Raising a lower bound a few operators at a time: one C–N π bond and two lone pairs of guanidine with its C–N3 bond stretched to 1.90 Å

Guanidine (CH₅N₃, SMILES NC(N)=N, with its heavy atoms numbered from the left), with its C–N3 bond stretched from 1.38 to 1.90 Å. Bond lengths in Å: C–N4 1.27. We keep 6 electrons in 4 atom-centred combinations of RHF/cc-pVDZ orbitals, and freeze the other 26. They are 1 = sp(N1), 2 = p(C), 3 = sp(N3), 4 = p(N4).

Let a_p and b_p remove an up and a down electron from orbital p, and E_pq = a_p†a_q + b_p†b_q. Then H = Σ h_pq E_pq + ½ Σ (pq|rs) (E_pq E_rs − δ_qr E_ps) is defined by these rounded integrals, with h_pq = h_qp and (pq|rs) = (qp|rs) = (rs|pq). Any others are set to zero. That can drop small repulsion integrals, apart from their mean field, which we add to h. With that and the rounding, this H is only a model of the active space. Energies are in millihartree.
h11 = −1987, h22 = −1877, h33 = −1933, h44 = −1691, h12 = −114, h13 = −2, h14 = 8, h23 = 38, h24 = −146, h34 = −5
(11|11) = 709, (11|22) = 325, (11|33) = 180, (11|44) = 213, (22|22) = 637, (22|33) = 255, (22|44) = 362, (33|33) = 714, (33|44) = 183, (44|44) = 705
(12|12) = 4, (24|24) = 7
(11|12) = −2, (11|14) = 8, (11|23) = 3, (11|24) = −7, (22|12) = −9, (22|23) = 11, (22|24) = −8, (33|12) = −2, (33|13) = −2, (33|24) = −4, (33|34) = −4, (44|12) = −9, (44|14) = 8, (44|23) = 6, (44|24) = −9, (44|34) = −3

E₀ is the lowest energy of this finite-basis H for 6 electrons with total spin 0. ⟨H⟩ is linear in the moments γ_pq = ⟨E_pq⟩ and Γ(pq|rs) = ⟨E_pq E_rs⟩ − δ_qr γ_ps, the spin-free one- and two-electron reduced density matrices (RDMs). As H is real, we can take the state to be real, with γ_pq = γ_qp and Γ(pq|rs) = Γ(rs|pq) = Γ(qp|sr). Minimizing ⟨H⟩ over all values of the moments that meet a chosen set of necessary conditions is a semidefinite program, and gives a lower bound (the variational 2-RDM method, or bootstrap).

Our operators are the excitations E_pq, the triplet excitations M_pq = √6 b_p†a_q, the singlet pairs S_pq = b_q a_p + b_p a_q, the triplet pairs T_pq = √6 a_q a_p, the hole pairs S† and T†, and c_p = √2 a_p and c†. The square roots only clear fractions. Averaging a state over all directions of its spin leaves γ and Γ unchanged, so we always do so, for trial states too. Then γ and Γ determine the averages of our operators' products. Normal ordering gives
⟨E_pq†E_rs⟩ = δ_pr γ_qs + Γ(qp|rs)
⟨M_pq†M_rs⟩ = 3δ_pr γ_qs − Γ(qp|rs) − 2Γ(qs|rp)
⟨S_pq†S_rs⟩ = Γ(pr|qs) + Γ(ps|qr)
⟨T_pq†T_rs⟩ = Γ(pr|qs) − Γ(ps|qr)
⟨c_p†c_q⟩ = γ_pq
For holes, replace γ_pq by 2δ_pq − γ_pq, and add 2δ_pq w_rs + 2δ_rs w_pq − δ_ps w_rq − δ_rq w_ps to each Γ(pq|rs), where w = δ − γ.

The N-representability conditions that we impose are:
- Sum rules, two for the number of electrons and one for the total spin: R = Σ γ_pp − 6, R_pq = Σ_r Γ(pq|rr) − 5γ_pq and V_pq = Σ_r Γ(pr|rq) + γ_pq are zero.
- Box bounds: 0 ≤ γ_pp ≤ 2, 0 ≤ Γ(pp|qq) ≤ 4, and any other γ is within ±1 and Γ within ±2.
- ⟨A†A⟩ ≥ 0 for each single operator A above.
- The square O†O has ⟨O†O⟩ ≥ 0 for every real combination O of the operators in a chosen basis, so that their moment matrix ⟨A†B⟩ is positive semidefinite. It has a block for each type of operator, and the constant 1 counts as type E. Complete blocks give the P (S, T), Q (S†, T†) and G (E, M) conditions. With only two holes, Q alone would already be exact.

This H is small enough to diagonalize, so we do that first. To make a trial state, we take the main kets of the exact lowest state, and optimize and round their amplitudes. This trial state, which we don't normalize, gives an upper bound. In its kets, pq creates the singlet pair a_p†b_q† + a_q†b_p†, and pp creates a_p†b_p†.
ψ = 100|11 24 33⟩ + 98|11 33 44⟩ + 47|11 22 33⟩ + 36|12 33 44⟩ − 33|14 22 33⟩ − 14|11 23 44⟩ + 12|11 22 34⟩ + 7|22 33 44⟩ + 4|13 22 44⟩
Its energy is U ≈ −7266.184, and its correlation energy, counted from the determinant of its most occupied natural orbitals, is 24. The orbitals hold 1.87, 0.87, 1.98 and 1.28 electrons. By the gap we mean U minus the lower bound, and by a gain or loss a rise or fall of the lower bound. We also solve with complete blocks beforehand, and use that bound and E₀ to judge our progress and decide when to stop.

We start with the operators that come nearest to annihilating ψ, those whose ⟨A†A⟩ in ψ is under 0.2 times its average over all states with this number and spin:
Block E: E31, E32, E34
Block M: M12, M14, M31, M32, M33, M34
Block S†: S11†, S13†, S23†, S33†, S34†
Block T: T24
Block c†: c3†
The bound is then −7852.

At each step we look for single operators or small groups that would rule out the current minimizer, and shortlist them, mainly by cheap estimates that use ψ. We try each candidate by solving again, and keep the one that raises the bound most per operator. Those that we show or work through are picked afterwards: the winner, and a sample that favours large gains and violations. Choices are made before rounding, and ties or very near ties are broken arbitrarily. Gains, losses and computed bounds follow from the rounded gaps, so a very small gain or loss shows as zero. Moments, matrix entries, weights and other diagnostics are each rounded from unrounded values, so they can disagree in the last digits, or show as zero when small. Numbers are computed in floating point unless they are called proved. Proved bounds are rounded outwards, and the windows between them come from the printed numbers, as do percentages. By the minimizer we mean the optimal moments, taken near their analytic centre if they aren't unique.

In tables, O combines the new operators, and perhaps some already in the basis, so that its square has a negative average at the minimizer.

Steps 1 and 2, showing only what we keep:
step | gap | add | O | ⟨O†O⟩ | in ψ | gain
1 | 586 | T14 | T24 − 0.6 T14 | −2.5 | 0.32 | 160
2 | 426 | c1†, c2† | c1† + 0.6 c2† | −0.61 | 0.079 | 154

The dual solution is a certificate: it writes ⟨H⟩ as the bound plus nonnegative terms, such as weighted squares. A term's slack is its value in ψ, so the slacks add up to the gap and show where the bound, or ψ, falls short. In a tight certificate, an operator's square can therefore have a large weight only if the operator nearly annihilates ψ. A certificate's split into squares isn't unique, so squares that we quote in different places can come from different splits.

Step 3. The gap is 272.3. We try 36 candidates, and show 9.
Slack in each block or other part of the certificate, leaving out any that rounds to zero: box bounds 209, single operators 54, M 2, S† 2, c† 5.
(a) The minimizer has Γ(22|23) = −2 (−0.07 in ψ; coefficient 22 in ⟨H⟩, counting every term with this moment), Γ(11|23) = 2 (−0.28 in ψ; coefficient 6 in ⟨H⟩), γ11 = 1.80, γ22 = 1.00, Γ(11|11) = 1.61, Γ(11|22) = 1.81, Γ(22|22) = 0.00 and Γ(23|32) = −0.95. For O = E32 + 0.8 E22 − 0.6 E11,
⟨O†O⟩ = [γ22 + Γ(23|32)] + 0.64[γ22 + Γ(22|22)] + 0.36[γ11 + Γ(11|11)] + 1.6Γ(22|23) − 1.2Γ(11|23) − 0.96Γ(11|22) = 0.05 + 0.64 + 1.23 − 3.20 − 2.40 − 1.74 = −5.42, against 0.79 in ψ.
Adding E11 and E22 would constrain Γ(22|23) and Γ(11|23), whose box-bound terms have slack 19 + 14 = 33. They gain 38.1, and separately they gain 9.3 and 20.3.
(b) The minimizer has Γ(11|12) = −2 (0.37 in ψ; coefficient −4 in ⟨H⟩). For A = M11 and B = M12,
⟨A†A⟩ = 3γ11 − 3Γ(11|11) = 0.59
⟨A†B⟩ = 3γ12 − 3Γ(11|12) = 7.33, ⟨B†B⟩ = 3γ22 − 2Γ(11|22) − Γ(12|21) = 0.00
So O = A − B has ⟨O†O⟩ = −14, against 0.5 in ψ.
Adding M11 would constrain Γ(11|12), Γ(11|23) and Γ(13|41), whose box-bound terms have slack 33 + 14 + 11 = 58. It gains 53.0.
(c) The minimizer has Γ(22|33) = 1.97. For O = M32 − 0.8 M22,
⟨O†O⟩ = [3γ22 − 2Γ(22|33) − Γ(23|32)] + 0.64[3γ22 − 3Γ(22|22)] + 4.8Γ(22|23) = 0.01 + 1.92 − 9.60 = −7.67, against 0.86 in ψ.
Adding M22 would constrain Γ(12|24), Γ(22|23) and Γ(23|42), whose box-bound terms have slack 24 + 19 + 11 = 54. It gains 53.8.
Gains from other candidates: E11 → 9.3; E11, E22 and E42 → 49.9; S22, S23 and S44 → 35.4; S12† → 48.6; T12 → 19.7; c4† → 53.6.
We keep M22, which flips the spin in p(C). The operator M22 + 3 M12 puts an electron into the combination of orbitals φ2 + 3φ1 (where φ_p is orbital p), which already holds 2.00 electrons. So its square averages to only 0.037 in ψ, against 1.8 for M22 alone. The new certificate has M22 in the square of M14 − M32 + 0.87 M12 + 0.66 M22 + …, with weight 4.0, and its cross terms with M22 supply 16 of the coefficient 22 of Γ(22|23) in ⟨H⟩.

Step 4. The gap is 218.5. We try 35 candidates, and show 11.
Terms with most slack, taking at most one from each block: 352(1 − γ24) has 53; the square of S44† with weight 127 has 30.
(a) The minimizer has Γ(12|12) = −2 (0.04 in ψ; coefficient 4 in ⟨H⟩), γ11 = 1.84, γ22 = 1.01, Γ(11|11) = 1.68 and Γ(22|22) = 0.02. For O = S11† + S22†,
⟨O†O⟩ = [4 − 4γ11 + 2Γ(11|11)] + [4 − 4γ22 + 2Γ(22|22)] + 4Γ(12|12) = 0.00 + 0.00 − 8.00 = −8.00, against 1.2 in ψ.
Adding S22† would constrain Γ(12|12), whose box-bound term has slack 8. It gains 8.9.
(b) The minimizer has Γ(13|41) = −2 (−0.12 in ψ; coefficient 0 in ⟨H⟩) and γ34 = 1 (0.11 in ψ; coefficient −10 in ⟨H⟩). For A = S13† and B = S14†,
⟨A†A⟩ = 2 − γ11 − γ33 + Γ(11|33) + Γ(13|31) = 0.02
⟨A†B⟩ = −γ34 + Γ(11|34) + Γ(13|41) = −2.19, ⟨B†B⟩ = 2 − γ11 − γ44 + Γ(11|44) + Γ(14|41) = 0
So O = A + B has ⟨O†O⟩ = −4.4, against 0.09 in ψ.
Adding S14† would constrain γ14, Γ(13|41) and γ34, whose box-bound terms have slack 21 + 11 + 5 = 37. It gains 7.2.
(c) The minimizer has γ34 = 1 (0.11 in ψ; coefficient −10 in ⟨H⟩), γ33 = 1.98 and γ44 = 1.17. For O = c3† + 0.7 c4†,
⟨O†O⟩ = [2 − γ33] + 0.49[2 − γ44] − 1.4γ34 = 0.02 + 0.41 − 1.40 = −0.97, against 0.21 in ψ.
Adding c4† would constrain γ24, γ14 and γ34, whose box-bound terms have slack 53 + 21 + 5 = 79. It gains 55.6.
Gains from other candidates: E11 → 6.3; E44 → 17.9; M11 → 24.3; M21 → 10.8; M24 → 28.1; S22†, S24† and S44† → 127.5; T12 → 30.2; T12 and T23 → 36.7.
We keep c4†, which puts an electron into p(N4). The operator c4† + 0.8 c2† puts an electron into the bonding combination of p(N4) and p(C), φ4 + 0.8φ2, which already holds 1.95 electrons. So its square averages to only 0.084 in ψ, against 0.72 for c4† alone. The new certificate has c4† in the square of c4† + 0.94 c2† − 0.09 c1† + 0.05 c3†, with weight 187.

Step 5. The gap is 162.9. We try 34 candidates, and show 12.
Terms with most slack: the square of S22† with weight 34 has 35; the square of S44† with weight 119 has 28; the square of c4† + 0.88 c2† − 0.28 c1† + 0.1 c3† with weight 184 has 26.
(a) The minimizer has Γ(23|44) = −2 (−0.23 in ψ; coefficient 12 in ⟨H⟩), γ22 = 1.02, γ44 = 1.07, Γ(23|32) = −1.01 and Γ(44|44) = 0.15. For O = E32 + 0.7 E44,
⟨O†O⟩ = [γ22 + Γ(23|32)] + 0.49[γ44 + Γ(44|44)] + 1.4Γ(23|44) = 0.01 + 0.60 − 2.80 = −2.19, against 0.67 in ψ.
Adding E44 would constrain Γ(34|44) and Γ(23|44), whose box-bound terms have slack 12 + 11 = 23. It gains 23.0.
(b) The minimizer has Γ(12|12) = −2 (0.04 in ψ; coefficient 4 in ⟨H⟩), γ11 = 1.92, Γ(11|11) = 1.84 and Γ(22|22) = 0.04. For O = S11† + S22†,
⟨O†O⟩ = [4 − 4γ11 + 2Γ(11|11)] + [4 − 4γ22 + 2Γ(22|22)] + 4Γ(12|12) = 0.00 + 0.00 − 8.00 = −8.00, against 1.2 in ψ.
Adding S22† would constrain Γ(12|12), whose box-bound term has slack 8. It gains 8.1.
(c) The minimizer has Γ(13|41) = −1.96 (−0.12 in ψ; coefficient 0 in ⟨H⟩), Γ(11|34) = −1.91 (0.22 in ψ; coefficient 0 in ⟨H⟩), Γ(33|44) = 2.12 and Γ(34|43) = −1.06. For O = M11 − M34,
⟨O†O⟩ = [3γ11 − 3Γ(11|11)] + [3γ44 − 2Γ(33|44) − Γ(34|43)] + 2[Γ(11|34) + 2Γ(13|41)] = 0.24 + 0.03 − 11.66 = −11.39, against 0.4 in ψ.
Adding M11 gains 33.0.
Gains from other candidates: E11 and E44 → 23.0; E41 → 7.0; M24 → 32.0; M42 → 2.3; M44 → 33.0; S14 and S24 → 12.1; S22 and S44 → 13.5; S12† → 21.1; S44† → 11.4.
We keep M11, which flips the spin in sp(N1). The operator M11 + 2.6 M31 puts an electron into the combination of orbitals φ1 + 2.6φ3, which already holds 2.00 electrons. So its square averages to only 0.0031 in ψ, against 0.39 for M11 alone. The new certificate has M11 in the square of M31 + 0.37 M11 − 0.07 M12 − 0.03 M34 + …, with weight 97.

Step 6. The gap is 129.9. We try 31 candidates, and show 7.
(a) The minimizer has Γ(22|24) = −1.04 (0.32 in ψ; coefficient −16 in ⟨H⟩), γ22 = 1.00, γ24 = 0.95, γ44 = 1.10, Γ(22|22) = 0.01, Γ(22|44) = 1.11 and Γ(24|42) = 0.79. For O = M24 − 0.8 M22,
⟨O†O⟩ = [3γ44 − 2Γ(22|44) − Γ(24|42)] + 0.64[3γ22 − 3Γ(22|22)] − 1.6[3γ24 − 3Γ(22|24)] = 0.29 + 1.90 − 9.55 = −7.36, against 0.45 in ψ.
Adding M24 gains 21.2.
(b) The minimizer has Γ(24|24) = −2 (0.25 in ψ; coefficient 7 in ⟨H⟩) and Γ(44|44) = 0.21. For O = S22 + S44,
⟨O†O⟩ = 2Γ(22|22) + 2Γ(44|44) + 4Γ(24|24) = 0.02 + 0.42 − 8.00 = −7.56, against 2.9 in ψ.
Adding S22 and S44 gains 13.7.
Gains from other candidates: E21 → 7.6; E44 → 11.4; M21 → 19.6; S22† → 9.1; T34 → 10.9.
We keep M24, which moves an electron from p(N4) to p(C) and flips its spin. The operator M24 + 3 M14 puts an electron into the combination of orbitals φ2 + 3φ1, which already holds 2.00 electrons. So its square averages to only 0.053 in ψ, against 1.8 for M24 alone. The new certificate has M24 in the square of M24 + 0.74 M14 − 0.32 M11 − 0.09 M34 + …, with weight 23, and its cross terms with M24 supply 8.0 of the coefficient 12 of Γ(23|44) in ⟨H⟩.

If a square averages to −v at the minimizer, forcing it up to zero should raise the bound by about kv²/2, where k is its stiffness. A new operator often gains more than that, since it allows other squares too. One extra solve gives the stiffness of every square: 1/k = gᵀ(∇²Φ)⁻¹g, where g is the gradient of that average with respect to the independent moments, and Φ = −μ Σ log det is the interior-point solver's barrier, summed over the blocks and scalar inequalities, at the central path's point with μ = gap/200. These estimates can be a poor guide, so we leave them out at steps where box bounds account for much of the gap.

Step 7. The gap is 108.7. We try 23 candidates, and show 6.
Slack by part: box bounds 24, single operators 29, M 23, S† 1, c† 32.
(a) The minimizer has Γ(12|12) = −2 (0.04 in ψ; coefficient 4 in ⟨H⟩), γ11 = 1.92, γ22 = 1.07, Γ(11|11) = 1.84 and Γ(22|22) = 0.15. For O = S11† + S22†,
⟨O†O⟩ = [4 − 4γ11 + 2Γ(11|11)] + [4 − 4γ22 + 2Γ(22|22)] + 4Γ(12|12) = 0.00 + 0.02 − 8.00 = −7.98, against 1.2 in ψ.
Adding S22† would give the enlarged matrix the lowest eigenvalue −4.0, whose eigenvector's square has stiffness 7.8, which suggests a gain of 62. It gains 8.5.
(b) The minimizer has Γ(24|24) = −2 (0.25 in ψ; coefficient 7 in ⟨H⟩), γ44 = 1.02, Γ(22|44) = 1.09 and Γ(24|42) = 0.81. For O = M24 − M42,
⟨O†O⟩ = [3γ44 − 2Γ(22|44) − Γ(24|42)] + [3γ22 − 2Γ(22|44) − Γ(24|42)] + 6Γ(24|24) = 0.07 + 0.22 − 12.00 = −11.71, against 3.8 in ψ.
Adding M42 would give eigenvalue −6.3 and stiffness 11, so we expect 218, except that a gain can't exceed the gap. It gains 75.1.
(c) The minimizer has Γ(44|44) = 0.04. For O = S22 + S44,
⟨O†O⟩ = 2Γ(22|22) + 2Γ(44|44) + 4Γ(24|24) = 0.30 + 0.08 − 8.00 = −7.62, against 2.9 in ψ.
Adding S22 and S44 would give eigenvalue −3.8 and stiffness 22, so we expect 159, except that a gain can't exceed the gap. They gain 13.4.
Gains from other candidates: E12 and E21 → 7.9; M21 → 9.1; S11, S22 and S44 → 19.3.
We keep M42, which moves an electron from p(C) to p(N4) and flips its spin. The operator M42 + 0.8 M22 puts an electron into the bonding combination of p(N4) and p(C), φ4 + 0.8φ2, which already holds 1.95 electrons. So its square averages to only 0.18 in ψ, against 0.55 for M42 alone. The new certificate has M42 in the square of M42 + 0.44 M22 − 0.15 M12 − 0.011 M24 + …, with weight 106, and its cross terms with M42 supply all of the coefficient 7 of Γ(24|24) in ⟨H⟩.

Step 8. The gap is 33.6. We try 26 candidates.
Terms with most slack: 4.0(2 + Γ(12|12)) has 8; the square of M42 + 0.56 M24 − 0.38 M33 − 0.31 M12 + … with weight 58 has 8.
The off-diagonal moments that lower the minimizer's energy most, relative to ψ, are γ12 = 0.46 (0.38 in ψ; coefficient −228 in ⟨H⟩), Γ(12|12) = −2 (0.04 in ψ; coefficient 4 in ⟨H⟩), γ23 = −0.21 (−0.15 in ψ; coefficient 76 in ⟨H⟩) and Γ(11|14) = −0.40 (−0.28 in ψ; coefficient 16 in ⟨H⟩).
As a check, we then solve for each operator not yet in block E, with these gains: the constant → 0.3; E11 → 5.1; E12 → 0.5; E13 → 0.0; E14 → 0.3; E21 → 0.0; E22 → 0.0; E23 → 0.0; E24 → 0.4; E33 → 0.3; E41 → 0.0; E42 → 0.2; E43 → 0.0; E44 → 0.0.
And for each not yet in block M: M13 → 4.7; M21 → 24.8; M23 → 1.7; M41 → 20.4; M43 → 3.0; M44 → 0.0.
And for each not yet in block S†: S12† → 4.7; S14† → 5.4; S22† → 11.7; S24† → 4.6; S44† → 9.8.
The best of these is also the best of our candidates. We keep M21, which moves an electron from sp(N1) to p(C) and flips its spin.

Step 9. The gap is 8.81. We try 23 candidates, and show 11.
Terms with most slack: the square of M42 + 0.37 M22 − 0.18 M14 − 0.16 M12 + … with weight 112 has 5.0.
(a) The minimizer has Γ(23|34) = −0.813 (−0.86 in ψ; coefficient 0 in ⟨H⟩), Γ(24|43) = 0.313 (0.21 in ψ; coefficient 0 in ⟨H⟩), γ22 = 0.919, γ24 = 0.820, γ44 = 1.279, Γ(23|24) = −0.104, Γ(23|32) = −0.874, Γ(24|42) = 0.35 and Γ(34|43) = −1.225. For O = E34 − 0.5 E32 − 0.2 E24,
⟨O†O⟩ = [γ44 + Γ(34|43)] + 0.25[γ22 + Γ(23|32)] + 0.04[γ44 + Γ(24|42)] − [γ24 + Γ(23|34)] − 0.4Γ(24|43) + 0.2Γ(23|24) = 0.054 + 0.011 + 0.065 − 0.007 − 0.125 − 0.021 = −0.023, against 0.013 in ψ.
Adding E24 would give eigenvalue −0.018 and stiffness 4500, so we expect 0.73. It gains 0.50.
(b) The minimizer has Γ(23|24) = −0.10 (−0.06 in ψ; coefficient 0 in ⟨H⟩) and Γ(33|44) = 2.513 (2.530 in ψ). For A = S34† and B = S22†,
⟨A†A⟩ = 2 − γ33 − γ44 + Γ(33|44) + Γ(34|43) = 0.0426
⟨A†B⟩ = 2Γ(23|24) = −0.209, ⟨B†B⟩ = 4 − 4γ22 + 2Γ(22|22) = 0.91
So O = A + 0.2B has ⟨O†O⟩ = −0.0046, against 0.0062 in ψ.
Adding S22† would give eigenvalue −0.028 and stiffness 30, so we expect 0.01. It gains 1.83.
(c) The minimizer has Γ(22|44) = 0.95 (0.84 in ψ) and γ12 = 0.417 (0.382 in ψ; coefficient −228 in ⟨H⟩). For A = M42, B = M24 and C = M41,
⟨A†A⟩ = 3γ22 − 2Γ(22|44) − Γ(24|42) = 0.51
⟨A†B⟩ = −3Γ(24|24) = −0.64, ⟨B†B⟩ = 3γ44 − 2Γ(22|44) − Γ(24|42) = 1.59
⟨A†C⟩ = 3γ12 − 2Γ(12|44) − Γ(14|42) = 0.71, ⟨B†C⟩ = −3Γ(14|24) = 0.24, ⟨C†C⟩ = 3γ11 − 2Γ(11|44) − Γ(14|41) = 1.86
So O = A + 0.4B − 0.4C has ⟨O†O⟩ = −0.095, against 0.053 in ψ.
Adding M41 would give eigenvalue −0.11 and stiffness 0.28, so we expect less than 0.01. It gains 5.13.
Gains from other candidates: the constant → 0.43; E33 → 0.52; E44 → 0.04; M13 → 1.90; M23 → 3.32; M43 → 2.90; T12† and T14† → 1.41; T23† and T34† → 1.41.
We keep M41, which moves an electron from sp(N1) to p(N4) and flips its spin.

Step 10. The gap is 3.68. We try 24 candidates, and show 8.
Terms with most slack: the square of M24 + 0.76 M14 − 0.68 M22 − 0.62 M11 + … with weight 53 has 1.5; the square of S11† − 0.34 S13† + 0.15 S33† + 0.12 S34† + … with weight 153 has 0.5.
(a) The minimizer has γ12 = 0.392 (0.382 in ψ; coefficient −228 in ⟨H⟩) and Γ(13|32) = −0.380 (−0.385 in ψ; coefficient 0 in ⟨H⟩). For A = E32, B = E31 and C = E33,
⟨A†A⟩ = γ22 + Γ(23|32) = 0.042
⟨A†B⟩ = γ12 + Γ(13|32) = 0.0125, ⟨B†B⟩ = γ11 + Γ(13|31) = 0.031
⟨A†C⟩ = γ23 + Γ(23|33) = −0.357, ⟨B†C⟩ = γ13 + Γ(13|33) = 0.125, ⟨C†C⟩ = γ33 + Γ(33|33) = 3.91
So O = A − 0.7B + 0.1C has ⟨O†O⟩ = −0.010, against 0.011 in ψ.
Adding E33 would give eigenvalue −0.019 and stiffness 3800, so we expect 0.69. It gains 1.04.
(b) The minimizer has Γ(22|44) = 0.88 (0.84 in ψ) and γ23 = −0.178 (−0.145 in ψ; coefficient 76 in ⟨H⟩). For A = M42, B = M24, C = M41 and D = M43,
⟨A†A⟩ = 3γ22 − 2Γ(22|44) − Γ(24|42) = 0.530
⟨A†B⟩ = −3Γ(24|24) = −0.715, ⟨B†B⟩ = 3γ44 − 2Γ(22|44) − Γ(24|42) = 1.75
⟨A†C⟩ = 3γ12 − 2Γ(12|44) − Γ(14|42) = 0.531, ⟨B†C⟩ = −3Γ(14|24) = 0.30, ⟨C†C⟩ = 3γ11 − 2Γ(11|44) − Γ(14|41) = 1.93
⟨A†D⟩ = 3γ23 − 2Γ(23|44) − Γ(24|43) = −0.304, ⟨B†D⟩ = −3Γ(24|34) = −0.08, ⟨C†D⟩ = 3γ13 − 2Γ(13|44) − Γ(14|43) = 0.10, ⟨D†D⟩ = 3γ33 − 2Γ(33|44) − Γ(34|43) = 2.07
So O = A + 0.5B − 0.3C + 0.2D has ⟨O†O⟩ = −0.049, against 0.017 in ψ.
Adding M43 would give eigenvalue −0.080 and stiffness 0.46, so we expect less than 0.01. It gains 2.93.
Gains from other candidates: E11, E21 and E44 → 1.30; E12 → 0.30; M13 → 2.70; M23 → 2.75; S44† → 1.18; T14† and T23† → 0.59.
We keep M43, which moves an electron from sp(N3) to p(N4) and flips its spin. The new certificate has M43 in the square of M42 + 0.5 M24 + 0.39 M33 + 0.2 M43 + …, with weight 66.

Step 11. The gap is 0.753. We try 23 candidates, and show 14.
Terms with most slack: the square of M24 − 0.63 M22 + 0.51 M12 + 0.5 M14 + … with weight 45 has 0.45.
(a) For A = S11†, B = S23† and C = S24†,
⟨A†A⟩ = 4 − 4γ11 + 2Γ(11|11) = 0.0037
⟨A†B⟩ = 2Γ(12|13) = 0.0092, ⟨B†B⟩ = 2 − γ22 − γ33 + Γ(22|33) + Γ(23|32) = 0.024
⟨A†C⟩ = 2Γ(12|14) = −0.086, ⟨B†C⟩ = −γ34 + Γ(22|34) + Γ(23|42) = −0.156, ⟨C†C⟩ = 2 − γ22 − γ44 + Γ(22|44) + Γ(24|42) = 1.07
So O = A + 0.5B + 0.16C has ⟨O†O⟩ = −0.0062, against 0.00043 in ψ.
Adding S24† would give eigenvalue −0.0067 and stiffness 21000, so we expect 0.47. It gains 0.319.
(b) The minimizer has Γ(13|43) = 0.013 (0.000 in ψ; coefficient 0 in ⟨H⟩). For A = S33†, B = S14† and C = S44†,
⟨A†A⟩ = 4 − 4γ33 + 2Γ(33|33) = 0.000
⟨A†B⟩ = 2Γ(13|43) = 0.026, ⟨B†B⟩ = 2 − γ11 − γ44 + Γ(11|44) + Γ(14|41) = 0.120
⟨A†C⟩ = 2Γ(34|34) = 0.006, ⟨B†C⟩ = −2γ14 + 2Γ(14|44) = 0.168, ⟨C†C⟩ = 4 − 4γ44 + 2Γ(44|44) = 0.23
So O = A − 0.9B + 0.6C has ⟨O†O⟩ = −0.041, against 0.0002 in ψ.
Adding S14† and S44† would give eigenvalue −0.022 and stiffness 800, so we expect 0.19. They gain 0.632, and separately they gain 0.314 and 0.065.
(c) The minimizer has Γ(24|33) = 1.681 (1.689 in ψ; coefficient −8 in ⟨H⟩) and γ22 = 0.875 (0.870 in ψ). For A = T23† and B = T34†,
⟨A†A⟩ = 6 − 3γ22 − 3γ33 + Γ(22|33) − Γ(23|32) = 0
⟨A†B⟩ = 3γ24 + Γ(23|34) − Γ(24|33) = 0.0032, ⟨B†B⟩ = 6 − 3γ33 − 3γ44 + Γ(33|44) − Γ(34|43) = 0
So O = A − B has ⟨O†O⟩ = −0.0064, against 0 in ψ.
Adding T23† and T34† would give eigenvalue −0.0032 and stiffness 50000, so we expect 0.26. They gain 0.201.
Gains from other candidates: E13, E23 and E24 → 0.075; E33 → 0.019; E44 → 0.069; M13 → 0.294; M13 and M23 → 0.549; S14† → 0.314; S14† and S22† → 0.384; S22† → 0.057; T12† and T14† → 0.201; T12† and T34† → 0.062; T14† and T23† → 0.071.
We keep S24†, which puts a singlet pair into p(C) and p(N4). To see why S11† and S24† go together, note that S11†|22 33 44⟩ = −S24†|11 24 33⟩. These kets have amplitudes 7 and 100 in ψ, so they cancel in S11† + 0.07 S24†. Its square averages to 0 in ψ, against 0.0052 for S11† alone. The new certificate has S24† in the square of S11† − 0.57 S13† − 0.18 S33† + 0.11 S34† + 0.09 S24† + …, with weight 113, and its cross terms with S24† supply 2.1 of the coefficient 12 of Γ(23|44) in ⟨H⟩.

Step 12. The gap is 0.434. We try 24 candidates, and show 9.
Terms with most slack: the square of M24 − 0.74 M22 − 0.54 M34 − 0.51 M33 + … with weight 64 has 0.25.
(a) The minimizer has Γ(14|43) = −0.0762 (−0.071 in ψ; coefficient 0 in ⟨H⟩), γ44 = 1.2792, Γ(14|41) = −1.088 and Γ(34|43) = −1.2504. For O = E34 + 0.4 E14,
⟨O†O⟩ = [γ44 + Γ(34|43)] + 0.16[γ44 + Γ(14|41)] + 0.8Γ(14|43) = 0.02880 + 0.03059 − 0.06096 = −0.00157, against 0.00038 in ψ.
Adding E14 would give eigenvalue −0.0014 and stiffness 32000, so we expect 0.031. It gains 0.026.
(b) The minimizer has Γ(13|42) = 0.029 (0.025 in ψ; coefficient 0 in ⟨H⟩) and Γ(12|43) = 0.0217 (0.0247 in ψ; coefficient 0 in ⟨H⟩). For A = T14† and B = T23†,
⟨A†A⟩ = 6 − 3γ11 − 3γ44 + Γ(11|44) − Γ(14|41) = 0
⟨A†B⟩ = Γ(12|43) − Γ(13|42) = −0.007, ⟨B†B⟩ = 6 − 3γ22 − 3γ33 + Γ(22|33) − Γ(23|32) = 0
So O = A + B has ⟨O†O⟩ = −0.014, against 0 in ψ.
Adding T14† and T23† would give eigenvalue −0.0075 and stiffness 2900, so we expect 0.082. They gain 0.060.
(c) The minimizer has Γ(14|14) = 0.013 (0.018 in ψ; coefficient 0 in ⟨H⟩) and Γ(44|44) = 0.674 (0.679 in ψ). For A = S11†, B = S44† and C = S24†,
⟨A†A⟩ = 4 − 4γ11 + 2Γ(11|11) = 0.005
⟨A†B⟩ = 2Γ(14|14) = 0.026, ⟨B†B⟩ = 4 − 4γ44 + 2Γ(44|44) = 0.232
⟨A†C⟩ = 2Γ(12|14) = −0.076, ⟨B†C⟩ = −2γ24 + 2Γ(24|44) = −0.502, ⟨C†C⟩ = 2 − γ22 − γ44 + Γ(22|44) + Γ(24|42) = 1.075
So O = A + B + 0.5C has ⟨O†O⟩ = −0.020, against 0.0017 in ψ.
Adding S44† would give eigenvalue −0.010 and stiffness 4700, so we expect 0.24. It gains 0.330.
Gains from other candidates: E14, E24 and E42 → 0.067; M13 and M23 → 0.328; S22† → 0.161; T12† and T13† → 0.059; T13†, T14† and T23† → 0.228; T24† and T34† → 0.059.
We keep S44†, which puts a singlet pair into p(N4). Note that S44†|11 22 33⟩ = −S24†|11 24 33⟩. These kets have amplitudes 47 and 100 in ψ, so they cancel in S44† + 0.47 S24†. Its square averages to 0 in ψ, against 0.24 for S44† alone. The new certificate has S44† in the square of S44† + 0.99 S23† + 0.74 S24† − 0.56 S34† + …, with weight 39, and its cross terms with S44† supply −115 of the coefficient −292 of γ24 in ⟨H⟩.

With 13 operators added, the bound is −7266.288 and the gap is 0.104. We stop here, because little is left to gain in this way.

To judge what completing one block would gain, we can add up kv²/2 over the negative eigenvectors that it would have at the last minimizer:
block | lowest eigenvalue | Σ kv²/2 | gain
E | −0.0011 | <0.001 | 0.003
M | −0.0032 | <0.001 | 0.003
S | −0.000019 | 0 | 0.000
S† | −0.0094 | <0.001 | 0.003
T | 0.0042 | 0 | 0.000
T† | −0.0017 | 0.002 | 0.002
Completing every block, which gives all of P, Q and G, would leave a gap of 0.101. Adding the T1 and T2 conditions as well, ⟨O†O + OO†⟩ ≥ 0 for every cubic O, would leave 0.101.

To see which of the first 11 choices still matter, we take each out of the final basis in turn:
operators | gain when added | loss if removed now
T14 | 160 | 0.000
c1†, c2† | 154 | 0.000
M22 | 53.8 | 46.9
c4† | 55.6 | 0.000
M11 | 33.0 | 0.473
M24 | 21.2 | 98.9
M42 | 75.1 | 16.00
M21 | 24.8 | 9.98
M41 | 5.13 | 0.538
M43 | 2.93 | 0.046
S24† | 0.319 | 0.584

Every eigenstate is also stationary, with ⟨[H, E_pq]⟩ = 0, which is linear in the same moments.
This is what the most violated of these conditions would have gained at step 1, where the gap was 586 and our choice gained 160:
condition | value at the minimizer | gain
⟨[H, E12]⟩ = 0 | −1551 | 31
⟨[H, E14]⟩ = 0 | 342 | 0
⟨[H, E23]⟩ = 0 | −792 | 56
⟨[H, E24]⟩ = 0 | −566 | 2
⟨[H, E34]⟩ = 0 | −988 | 12
Imposing them for all p and q gains 107 at that step, 0.000 with the final basis, and 0.000 with complete blocks.

For a proof in whole numbers, we take the conditions that we chose, and leave out operators or split blocks wherever that loses little. We then search for whole numbers near their sum-of-squares certificate for 400⟨H⟩, by lattice reduction and simulated annealing, having found nothing good enough for 20⟨H⟩, 40⟨H⟩ or 100⟨H⟩. Each Gram matrix Z below is given by its lower triangle. It is positive semidefinite, since in Gaussian elimination every pivot is positive, and so Σ Z_AB ⟨A†B⟩ ≥ 0.

M33: 44892
M11: 38052 44858
M14: −3994 5596 41112
M42: 15059 10148 −3454 34932
M24: −31836 −24558 14231 −467 29828
M22: 35162 29541 984 15070 −22693 29590
M34: 12457 3979 533 7680 −7466 8310 17385
M32: 2109 1882 0 4723 0 815 3087 5234
M12: 1447 −1151 5747 3463 1529 3951 260 −1020 5107
M41: −7538 −5596 5218 −11314 3454 −6217 −2771 −1642 0 4322
M21: −1564 3135 6356 −1529 2837 −1034 −1938 0 −267 907 1925
M43: 3259 2403 −817 4383 −1258 2795 1492 668 296 −1553 −260 609
Pivots: 44892, 12604, 34356, 29335, 96, 1014, 2683, 2294, 2.2, 2.4, 0.19, 0.04

S33†: 144597
S13†: 1130 99129
S11†: 0 1530 81301
S23†: −259 −3151 0 62111
S44†: 2238 −5382 7827 9633 16635
S34†: 13201 −18898 0 −8301 −10173 15585
S24†: 1002 −4926 9534 14169 11234 −6847 8990
Pivots: 144597, 99120, 81277, 62010, 14093, 2246, 0.01

Single squares, with |O|² = O†O: 17556|T13†|²
Sum rules: −243234 R + 56942 R11 + 4468 R12 − 4080 R13 + 14732 R14 + 146204 R22 + 6162 R23 − 7804 R24 − 25523 R33 + 12764 R34 + 119126 R44 + 56830 V11 + 5834 V12 − 2040 V13 − 8332 V14 + 69966 V22 + 7528 V23 − 44332 V24 + 13805 V33 + 25528 V34 − 11396 V44
Subtract the averages of all these from 400⟨H⟩. For example, these coefficients of 400⟨H⟩ split as follows:
γ12: −91200 = −80994 (M) + 6302 (S†) − 16506 (sum rules) − 2 (remainder)
γ14: 6400 = 50598 (M) + 37796 (S†) − 81992 (sum rules) − 2 (remainder)
γ23: 30400 = 38952 (M) + 14730 (S†) − 23282 (sum rules)
γ24: −116800 = −83154 (M) − 28334 (S†) − 5312 (sum rules)
Γ(11|24): −5600 = 2204 (M) − 7804 (sum rules)
Γ(12|44): −7200 = −11668 (M) + 4468 (sum rules)
Γ(22|24): −6400 = 45738 (M) − 52136 (sum rules) − 2 (remainder)
Γ(24|33): −3200 = 21206 (M) − 16602 (S†) − 7804 (sum rules)
Γ(24|44): −7200 = 44936 (S†) − 52136 (sum rules)
The remainder is −2906502 − 2γ12 − 2γ13 − 2γ14 − 8γ33 + 2Γ(11|12) + 2Γ(11|23) − 2Γ(12|12) + 2Γ(14|22) − 2Γ(22|24) − 2Γ(24|24), which by the box bounds is at least −2906548.
So E₀ ≥ −2906548/400. The computed bound was −7266.288, so this shorter proof gives up 0.082.

With the trial state, we have proved −7266.370 ≤ E₀ ≤ −7266.183, a window of 0.187, or 0.78% of ψ's correlation energy. Our earlier diagonalization gave E₀ ≈ −7266.285, so the lower bound is off by 0.085 and the upper by 0.102.